Order of two Bloch levels at Z in an orthorhombic lattice with space group Pccn

A particle in the infinite continuum has H = −∇² + V, with

V = C₁ + C₂ − C₃
C₁ = sin x sin y
C₂ = cos x cos y cos z
C₃ = sin 2x cos y sin z

The coordinates are the phases bᵢ·r of the cell's reciprocal basis, so ∇² = ∂x² + 1.5∂y² + 2∂z², with energies in units of ħ²b₁²/2m. Reciprocal vectors G = (h, j, l) have integer entries, and |G|² = h² + 1.5j² + 2l².

At Bloch vector k = (0, 0, 1/2), sector A is even under (x, y, z) → (x + π, y + π, −z), and odd under (−x, −y, −z). Sector B is even under (−x, −y, −z) and (x + π, y + π, −z). Bound their lowest levels, E_A and E_B, and Δ = E_B − E_A.

Bounds are rounded outwards (lower ones down, upper ones up), and each term in a sum's upper bound is rounded up. Percentages and bounds on Δ come from the printed numbers.

Term by term V ≥ −(1×1 + 1×1 + 1×1) = −3, and subdividing the cell proves V ≥ v = −1.42.

Sector A has symmetrized waves of kinetic energy 1.5, 2, 3, …, of which 15 are needed.

function | kinetic energy t | mean square
f₁ = cos x sin(z/2) | 1.5 | 1/4
f₂ = cos y sin(z/2) | 2 | 1/4
f₃ = sin(x + y) cos(z/2) | 3 | 1/4
f₄ = sin(x − y) cos(z/2) | 3 | 1/4
f₅ = cos(2x + y) sin(z/2) | 6 | 1/4
f₆ = cos(2x − y) sin(z/2) | 6 | 1/4
f₇ = cos y sin(3z/2) | 6 | 1/4
f₈ = sin(x + y) cos(3z/2) | 7 | 1/4
f₉ = sin(x − y) cos(3z/2) | 7 | 1/4
f₁₀ = cos(2x + y) sin(3z/2) | 10 | 1/4
f₁₁ = cos(2x − y) sin(3z/2) | 10 | 1/4
f₁₂ = sin(3x + y) cos(z/2) | 11 | 1/4
f₁₃ = sin(3x − y) cos(z/2) | 11 | 1/4
f₁₄ = sin(3x + y) cos(3z/2) | 15 | 1/4
f₁₅ = sin(3x − y) cos(3z/2) | 15 | 1/4

C₁f₁ = −(1/4) f₅ + (1/4) f₆
C₂f₁ = −(1/4) f₂ − (1/8) f₅ − (1/8) f₆ + (1/4) f₇ + (1/8) f₁₀ + (1/8) f₁₁
C₃f₁ = (1/8) f₃ + (1/8) f₄ − (1/8) f₈ − (1/8) f₉ + (1/8) f₁₂ + (1/8) f₁₃ − (1/8) f₁₄ − (1/8) f₁₅
Vf₁ = −0.25 f₂ − 0.125 f₃ − 0.125 f₄ − 0.375 f₅ + 0.125 f₆ + 0.25 f₇ + 0.125 f₈ + 0.125 f₉ + 0.125 f₁₀ + 0.125 f₁₁ − 0.125 f₁₂ − 0.125 f₁₃ + 0.125 f₁₄ + 0.125 f₁₅

So f₁ has energy θ = 1.5, and squared couplings (after normalization) w₂ = 0.25² = 0.0625, w₃ = 0.125² = 0.015625, w₄ = 0.125² = 0.015625, w₅ = 0.375² = 0.140625, w₆ = 0.125² = 0.015625, w₇ = 0.25² = 0.0625, w₈ = 0.125² = 0.015625, w₉ = 0.125² = 0.015625, w₁₀ = 0.125² = 0.015625, w₁₁ = 0.125² = 0.015625, w₁₂ = 0.125² = 0.015625, w₁₃ = 0.125² = 0.015625, w₁₄ = 0.125² = 0.015625 and w₁₅ = 0.125² = 0.015625. W = V − v is nonnegative with mean 1.42 in f₁, so Cauchy–Schwarz gives W ≥ |Wf₁⟩⟨Wf₁|/⟨f₁, Wf₁⟩ (Aronszajn). This rank-one term lifts the lowest level of −∇² + v from 0.08 to at least E, for any E between that and the next level, 0.58, at which Σ w/(t + v − E) ≤ 1.42²/(E − 0.08) − 1.42. At E = 0.55 the left side is 0.0625/0.03 + 0.03125/1.03 + 0.21875/4.03 + 0.03125/5.03 + 0.03125/8.03 + 0.03125/9.03 + 0.03125/13.03 ≤ 2.084 + 0.031 + 0.055 + 0.007 + 0.004 + 0.004 + 0.003 = 2.188 and the right is at least 2.87, so E_A ≥ 0.55. V averages 0 in f₂, so f₁ + u f₂ has energy (1.5 − 0.5 u + 2 u²)/(1 + u²), and u = 0.41 gives E_A ≤ 1.40.

Sector B starts at t = 0.5, 1.5, 2, …, of which nine are needed.

function | t | mean square
g₁ = cos(z/2) | 0.5 | 1/2
g₂ = cos(x + y) cos(z/2) | 3 | 1/4
g₃ = cos(x − y) cos(z/2) | 3 | 1/4
g₄ = sin(2x + y) sin(z/2) | 6 | 1/4
g₅ = sin(2x − y) sin(z/2) | 6 | 1/4
g₆ = cos(x + y) cos(3z/2) | 7 | 1/4
g₇ = cos(x − y) cos(3z/2) | 7 | 1/4
g₈ = sin(2x + y) sin(3z/2) | 10 | 1/4
g₉ = sin(2x − y) sin(3z/2) | 10 | 1/4

C₁g₁ = −(1/2) g₂ + (1/2) g₃
C₂g₁ = (1/4) g₂ + (1/4) g₃ + (1/4) g₆ + (1/4) g₇
C₃g₁ = (1/4) g₄ + (1/4) g₅ + (1/4) g₈ + (1/4) g₉
Vg₁ = −0.25 g₂ + 0.75 g₃ − 0.25 g₄ − 0.25 g₅ + 0.25 g₆ + 0.25 g₇ − 0.25 g₈ − 0.25 g₉

Here θ = 0.5, and w₂ = 0.25²/2 = 0.03125, w₃ = 0.75²/2 = 0.28125, w₄ = 0.25²/2 = 0.03125, w₅ = 0.25²/2 = 0.03125, w₆ = 0.25²/2 = 0.03125, w₇ = 0.25²/2 = 0.03125, w₈ = 0.25²/2 = 0.03125 and w₉ = 0.25²/2 = 0.03125. Now W has mean 1.42, and E = 0.07 lies between −0.92 and 0.08. The sum is 0.3125/1.51 + 0.0625/4.51 + 0.0625/5.51 + 0.0625/8.51 ≤ 0.207 + 0.014 + 0.012 + 0.008 = 0.241, against 1.42²/0.99 − 1.42 ≥ 0.616, so E_B ≥ 0.07. V averages 0 in g₃, so g₁ + u g₃ has energy (0.5 + 0.75 u + 1.5 u²)/(1 + 0.5 u²), and u = −0.29 gives E_B ≤ 0.40.

So far −1.33 ≤ Δ ≤ −0.15, which already puts B lower. Now let P project on a sector's n functions of least kinetic energy, listed above or not. Ritz's upper bound ignores the rest. Schur's lower bound keeps the couplings to them, but lowers V to −1.42 among them. Aronszajn's lowers W = V + 1.42 ≥ 0 to WP(PWP)⁻¹PW, and also bounds the second level, which Temple's inequality needs.

sector | n | Ritz (upper) | Schur | Aronszajn | Temple | (upper − best lower)/splitting | time
A | 1 | 1.50 | 0.50 | 0.55 | no bound | 99% | 4 ms
A | 4 | 1.380 | 1.293 | 1.299 | 0.771 | 8.4% | 4 ms
A | 9 | 1.337 | 1.312 | 1.313 | 1.097 | 2.5% | 6 ms
A | 21 | 1.3227 | 1.3161 | 1.3162 | 1.2259 | 0.67% | 7 ms
A | 48 | 1.317043 | 1.316965 | 1.316966 | 1.314875 | 0.0080% | 13 ms
A | 107 | 1.3169722 | 1.3169706 | 1.3169706 | 1.3169049 | 0.00017% | 35 ms
B | 1 | 0.50 | 0.07 | 0.07 | no bound | 45% | 4 ms
B | 3 | 0.50 | 0.23 | 0.27 | −0.34 | 24% | 5 ms
B | 7 | 0.380 | 0.345 | 0.347 | 0.126 | 3.4% | 5 ms
B | 16 | 0.3602 | 0.3517 | 0.3518 | 0.2686 | 0.87% | 6 ms
B | 40 | 0.35305 | 0.35285 | 0.35285 | 0.34913 | 0.021% | 15 ms
B | 90 | 0.3528738 | 0.3528701 | 0.3528701 | 0.3527493 | 0.00038% | 27 ms

Hence −0.9641021 ≤ Δ ≤ −0.9640968, and B is lower. Among all the levels at this k (uncertified), E_A is shared by bands 5 and 6 and E_B is shared by bands 1 and 2.

First-order perturbation theory gives Δ = −1. Second order gives 1.5 − 0.0625/0.5 − 0.03125/1.5 − 0.21875/4.5 − 0.03125/5.5 − 0.03125/8.5 − 0.03125/9.5 − 0.03125/13.5 ≈ 1.29059 for A, which is provably too low, by about 2.7% of |Δ|. For B it gives 0.5 − 0.3125/2.5 − 0.0625/5.5 − 0.0625/6.5 − 0.0625/9.5 ≈ 0.34744, which is provably too low, by about 0.56% of |Δ|.

Against E_A ≈ 1.31697, at n = 9 the Ritz value, 1.33697, is 0.02000 too high and the Schur bound, 1.31264, is 0.00433 too low. The omitted part of the state has mean kinetic energy 8.7 and mean potential −0.2 (uncertified), where the bound assumes −1.42. Giving every omitted function the least of their kinetic energies, 6.5, makes the Schur bound 1.29491, which multiplies its error by 5.1. Using the floor −3 instead makes the Schur bound 1.30280, which multiplies its error by 3.3.